C–H stretches of oxaziridine with 3 quanta

In oxaziridine (SMILES C1NO1), take 2 C–H bonds that share their C atom, namely those of the CH₂ group, and no other motion. With Δrᵢ a bond's extension and Morse parameters a = (1.94, 1.95) Å⁻¹, let xᵢ = aᵢΔrᵢ ∈ ℝ, pᵢ = −i∂/∂xᵢ and yᵢ = 1 − exp(−xᵢ). Masses, angles and B3LYP/def2-SVP force constants, rounded, give in cm⁻¹

H = 68.2p₁² + 68.9p₂² − 4.45p₁p₂ + 35800y₁² + 34800y₂² + 440y₁y₂.

With eigenvalues E₀ ≤ E₁ ≤ … counted by multiplicity, enclose the cluster E₆ to E₉, in which the bonds share 3 quanta. All claims are about this model, not about experiment.

Bounds, including derived ones and the highest Ritz value, are rounded outwards (lower ones down, upper ones up), and the fraction paid for each cross term is rounded up. Percentages come from the printed numbers.

Uncoupled, the Morse levels are 3125.098(v + ½) − 68.2(v + ½)² for bond 1 and 3096.915(v + ½) − 68.9(v + ½)² for bond 2. In products of those states the cluster's diagonal energies are 11635.1 for |30⟩; 11880.0 for |21⟩; 11849.1 for |12⟩; 11542.2 for |03⟩. Moving one quantum gives elements such as ⟨30|H|21⟩ = −61.3, ⟨21|H|12⟩ = −70.9 and ⟨12|H|03⟩ = −61.2; for harmonic bonds 1 and 2 with a single quantum it would be −2.225·22.69 + 220/22.69 = −40.8, where 22.69 is the geometric mean of √(35800/68.2) and √(34800/68.9). The eigenvalues of this block are the usual local-mode estimate, and are not bounds.

To count levels, pay for each cross term out of its two squares (2|ab| ≤ a² + b²). That leaves 0.967 of the pᵢ² terms and 0.993 of the yᵢ² terms, so H is at least a sum of Morse oscillators with levels 3062.327(v + ½) − 65.9494(v + ½)² for bond 1 and 3034.709(v + ½) − 66.6263(v + ½)² for bond 2. It gives E₆ ≥ 11319.9, which is 207 too low. But it has just 10 states with at most 3 quanta, and the lowest of the others, |04⟩, proves E₁₀ ≥ 13821.6.

That is 1873 above the highest Ritz value in those 10 products, 11948.20, so Temple's inequality, with that Ritz vector's variance, gives E₉ ≥ 11938.90. For the other levels it would divide by spacings inside the cluster. Lehmann's method needs only the outer gap: if (H − λ)(H − 13821.6) is negative on a j-dimensional space, then E_(10−j) > λ. The table gives the distance between Lehmann's and Ritz's bounds before rounding (but with their floating-point margins), for three levels and for the widest in the cluster, which is also given relative to the cluster's spread of 418.

quanta in the basis | functions | E₀ | E₆ | E₉ | widest | widest/spread | time
≤ 3 | 10 | 0.0022 | 5.6 | 9.3 | 9.6 | 2.3% | 30 ms
≤ 5 | 21 | 2.3×10⁻⁵ | 1.0 | 0.69 | 1.7 | 0.41% | 30 ms
≤ 7 | 36 | 7.4×10⁻⁷ | 0.023 | 0.017 | 0.029 | 0.0069% | 40 ms
≤ 9 | 55 | 1.7×10⁻⁷ | 0.00095 | 0.00069 | 0.00095 | 0.00023% | 40 ms

The best enclosures are 3076.37856 ≤ E₀ ≤ 3076.37857 and the following. The last column is the Ritz state's weight on products with all quanta in one bond, uncertified.

level | enclosure | block's eigenvalue | which is | weight
E₆ | [11527.3849, 11527.3859] | 11529.48 | too high | 0.96
E₇ | [11617.1947, 11617.1958] | 11619.33 | too high | 0.93
E₈ | [11807.9897, 11807.9908] | 11810.40 | too high | 0.08
E₉ | [11945.0519, 11945.0527] | 11947.19 | too high | 0.03

The same calculation encloses the lower clusters. The lowest 2 levels of a cluster span [81.794, 81.795] with 1 quantum, [65.096, 65.097] with 2 and [89.808, 89.811] with 3.

Gaps and ratios use the printed bounds unless stated. Intermediate decimals and uncertified values are each rounded from full precision.